Energy bounds for the spin-½ Heisenberg chain with silver-mean bonds

An infinite chain has spins Sₙ of length ½ (ħ = 1). A bond of type A adds 0.25 Sₙ·Sₙ₊₁ to H, and one of type B adds Sₙ·Sₙ₊₁. The letters are those of the infinite word that A → AAB, B → A generates. Bound the ground-state energy per site, e.

Bounds are rounded outwards (lower ones down, upper ones up). Gaps come from the printed bounds.

The word begins AABAABAAABAABAAABAABAABA. The letter counts transform by [[2, 1], [1, 0]], with leading eigenvalue 1 + √2, so A and B have frequencies √2/2 and (2 − √2)/2. Counting longer words in the substituted ones gives theirs likewise. Share each term equally among the windows of three spins that hold it. H is the sum of the windows' operators, so e is at least the mean of their lowest levels.

bonds | frequency | operator | lowest level
AA | −1 + √2 | 0.125 S₁·S₂ + 0.125 S₂·S₃ | −0.125
AB | (2 − √2)/2 | 0.125 S₁·S₂ + 0.5 S₂·S₃ | −(5 + 2√13)/32 ≈ −0.3816
BA | (2 − √2)/2 | 0.5 S₁·S₂ + 0.125 S₂·S₃ | −(5 + 2√13)/32 ≈ −0.3816

So e ≥ −0.2754.

On four spins equal shares give −0.2803. Shares may depend on the word, if they still add up along the chain. These optimized and rounded ones do better:

bonds | frequency | operator | lowest level
AAA | (−4 + 3√2)/2 | 0.25 S₂·S₃ | −0.1875
AAB | (2 − √2)/2 | 0.15 S₂·S₃ + 0.3 S₃·S₄ | −(9 + 6√3)/80 ≈ −0.2424
ABA | (2 − √2)/2 | 0.1 S₁·S₂ + 0.4 S₂·S₃ + 0.1 S₃·S₄ | −(3 + 2√3)/20 ≈ −0.3232
BAA | (2 − √2)/2 | 0.3 S₁·S₂ + 0.15 S₂·S₃ | −(9 + 6√3)/80 ≈ −0.2424

So e ≥ −0.2595.

On five spins equal shares give −0.2678. These optimized and rounded ones do better:

bonds | frequency | operator | lowest level
AAAB | (−4 + 3√2)/2 | 0.02 S₁·S₂ + 0.1 S₂·S₃ + 0.06 S₃·S₄ + 0.14 S₄·S₅ | −0.1840
AABA | (2 − √2)/2 | 0.02 S₁·S₂ + 0.08 S₂·S₃ + 0.36 S₃·S₄ + 0.07 S₄·S₅ | −0.2925
ABAA | (2 − √2)/2 | 0.08 S₁·S₂ + 0.36 S₂·S₃ + 0.1 S₃·S₄ + 0.01 S₄·S₅ | −0.2924
BAAA | (−4 + 3√2)/2 | 0.14 S₁·S₂ + 0.06 S₂·S₃ + 0.12 S₃·S₄ + 0.03 S₄·S₅ | −0.1995
BAAB | 3 − 2√2 | 0.14 S₁·S₂ + 0.06 S₂·S₃ + 0.08 S₃·S₄ + 0.14 S₄·S₅ | −0.2260

So e ≥ −0.2567.

From above, cut the chain into blocks in symmetrized ground states, so that cut bonds average to zero. For example, open blocks have ground energies −0.188 for A, −0.750 for B, −0.404 for AAA, −0.948 for AAB and −0.808 for ABA. Optimized cuts give e ≤ −0.2423 for blocks of up to 2 spins, −0.24749 for 4, −0.2488 for 6, −0.2494 for 8, −0.2499 for 10, −0.2501 for 12 and −0.2503 for 14. With up to six, the main blocks are BAAAB (30% of the spins), ABAA (18%) and BAABA (15%). After 8 substitutions A and B become blocks of 1393 and 577 spins that tile the chain with the frequencies of A and B. On them, matrix-product states of bond dimension 16 have energies of at most −349.99 and −144.44, so the mean energy over the mean length gives e ≤ −0.25111.

In the optimized lower bounds below, each window may pass to the next any operator on their common spins, which can beat the shares printed above. A gap is the distance to −0.25111, as a fraction of |e| ≈ 0.25111.

spins | words | equal shares | gap | optimized | gap | time
3 | 3 | −0.2754 | 9.7% | −0.2754 | 9.7% | 0.06 s
4 | 4 | −0.2803 | 12% | −0.2595 | 3.3% | 0.1 s
5 | 5 | −0.2678 | 6.6% | −0.2555 | 1.7% | 0.2 s
6 | 6 | −0.2672 | 6.4% | −0.2549 | 1.5% | 0.3 s
7 | 7 | −0.263 | 4.7% | −0.2531 | 0.79% | 0.5 s
8 | 8 | −0.263 | 4.7% | −0.25164 | 0.21% | 2 s

Hence −0.25164 ≤ e ≤ −0.25111. The lower bound comes from the optimized windows of eight spins in this table, by a separate certificate that is not printed.